A particle in a polyomino of 14 squares

· A B · ·
· C D E F
G H I J K
L M N · ·

A to N are unit squares. Bound the lowest eigenvalue λ of the continuum −∇² in the lettered region, with ψ = 0 on its walls. Is the five-point finite-difference eigenvalue a bound here?

Bounds are rounded outwards (lower ones down, upper ones up). Gaps and percentages come from the printed bounds.

Enlarging the region lowers λ, so the enclosing 5×4 box gives λ ≥ π²(1/25 + 1/16) ≥ 1.011. Rounding it into a disc of the same area 14 also lowers it (Faber–Krahn), so λ ≥ 2.4048²π/14 ≥ 1.297. Along a wall-to-wall chord of length ℓ, the kinetic energy is at least π²/ℓ² per unit probability. Summed over the axis-parallel chords through a point, 1/ℓ² is 1/25 + 1/16 = 41/400 in H and I; 1/16 + 1/16 = 1/8 in C and D; 1/16 + 1/9 = 25/144 in M and N; 1/25 + 1/4 = 29/100 in G, J and K; 1/16 + 1/4 = 5/16 in A, B, E and F; 1/9 + 1/4 = 13/36 in L. So λ ≥ 41π²/400 ≥ 1.011.

The inscribed 2×4 rectangle ABCDHIMN gives λ ≤ 5π²/16 ≤ 3.085. A better trial state mixes the normalized ground states of three rectangles, each extended by zero: u₁ on ABCDHIMN (2×4, level 3.085), u₂ on CDEFHIJK (4×2, level 3.085) and u₃ on GHILMN (3×2, level 3.565). Where they overlap, (∫uᵢuⱼ, ∫∇uᵢ·∇uⱼ) is (0.509, 0.629) for u₁u₂; (0.486, 0.834) for u₁u₃; (0.140, −0.385) for u₂u₃. These are rounded to the safe side, and ψ = 8u₁ + 10u₂ + 7u₃ has ∫ψ² ≥ 368.472 and ∫|∇ψ|² ≤ 820.773, so λ ≤ 2.228.

Hersch's method gives each shared edge its own number p, and adds p∫ψ² over that edge to the energy on one side and −p∫ψ² on the other, which changes nothing in total. Each square then separates into intervals with these Robin coefficients at their ends (∞ at walls), and λ is at least the lowest square's level. The table gives each interval's two coefficients and its ground state, with rounded constants and coordinates measured within the square, and adds up the exact levels, each rounded down.

square | x ends: ground state | y ends: ground state | level ≥
A | (∞, −0.48): sin(1.19x) | (−0.86, ∞): sin(0.639(1−y)) | 1.407 + 0.408 = 1.815
B | (0.48, ∞): sin(1.83(1−x)) | (−1.46, ∞): sinh(1.23(1−y)) | 3.340 − 1.514 = 1.826
C | (∞, −0.28): sin(1.37x) | (−0.51, 0.86): sinh(0.282(1−y) + 0.34) | 1.874 − 0.080 = 1.794
D | (0.28, 0.85): cos(0.987x − 0.28) | (−0.1, 1.46): sin(0.906(1−y) + 0.56) | 0.974 + 0.820 = 1.794
E | (−0.85, 1.21): sinh(0.774(1−x) + 0.76) | (−0.03, ∞): sin(1.55(1−y)) | −0.600 + 2.407 = 1.807
F | (−1.21, ∞): sinh(0.811(1−x)) | (0, ∞): cos(πy/2) | −0.658 + 2.467 = 1.809
G | (∞, −1.49): sinh(1.27x) | (0.54, ∞): sin(1.85(1−y)) | −1.623 + 3.438 = 1.815
H | (1.49, −0.12): sin(0.896x + 0.54) | (0.58, 0.51): cos(0.998y − 0.53) | 0.803 + 0.996 = 1.799
I | (0.12, 0.91): cos(0.914x − 0.13) | (1.2, 0.1): cos(0.985y − 0.88) | 0.835 + 0.969 = 1.804
J | (−0.91, 1.21): sinh(0.855(1−x) + 0.88) | (∞, 0.03): sin(1.59y) | −0.732 + 2.527 = 1.795
K | (−1.21, ∞): sinh(0.811(1−x)) | (∞, 0): sin(πy/2) | −0.658 + 2.467 = 1.809
L | (∞, −0.81): sin(0.741x) | (∞, −0.54): sin(1.12y) | 0.548 + 1.259 = 1.807
M | (0.81, 0.01): cos(0.803x − 0.79) | (∞, −0.58): sin(1.08y) | 0.644 + 1.159 = 1.803
N | (−0.01, ∞): sin(1.56(1−x)) | (∞, −1.2): sinh(0.790y) | 2.447 − 0.625 = 1.822

Hence λ ≥ 1.794, set by C and D. Subdividing tightens this. Each row below uses the optimal p on its grid for the lower bound, and Rayleigh–Ritz with piecewise biquadratic functions for the upper one. Graded parts grow as 1:3:5:… from both ends.

parts per side | numbers p | functions | lower | upper | gap/upper | time
1 | 19 | 39 | 1.802 | 1.994 | 9.6% | 7 ms
2 equal | 94 | 189 | 1.874 | 1.973 | 5.0% | 20 ms
4 equal | 412 | 825 | 1.919 | 1.966 | 2.4% | 40 ms
8 equal | 1720 | 3441 | 1.942 | 1.963 | 1.1% | 0.2 s
8 graded | 1720 | 3441 | 1.949 | 1.961 | 0.61% | 0.1 s
16 graded | 7024 | 14049 | 1.9571 | 1.9602 | 0.16% | 1.0 s

The certificate's 1.794 closes 75% of the gap between Faber–Krahn's 1.297 and the upper bound 1.9602.

On a box, the five-point Laplacian always underestimates λ. On this region it gives, in floating point:

spacing | inner points | eigenvalue | verdict
1/2 | 39 | 2.0448 | too high
1/3 | 100 | 2.0175 | too high
1/4 | 189 | 2.0021 | too high
1/6 | 451 | 1.9863 | too high
1/8 | 825 | 1.9787 | too high
1/12 | 1909 | 1.9713 | too high
1/16 | 3441 | 1.9679 | too high
1/24 | 7849 | 1.9648 | too high

So it is not a lower bound here.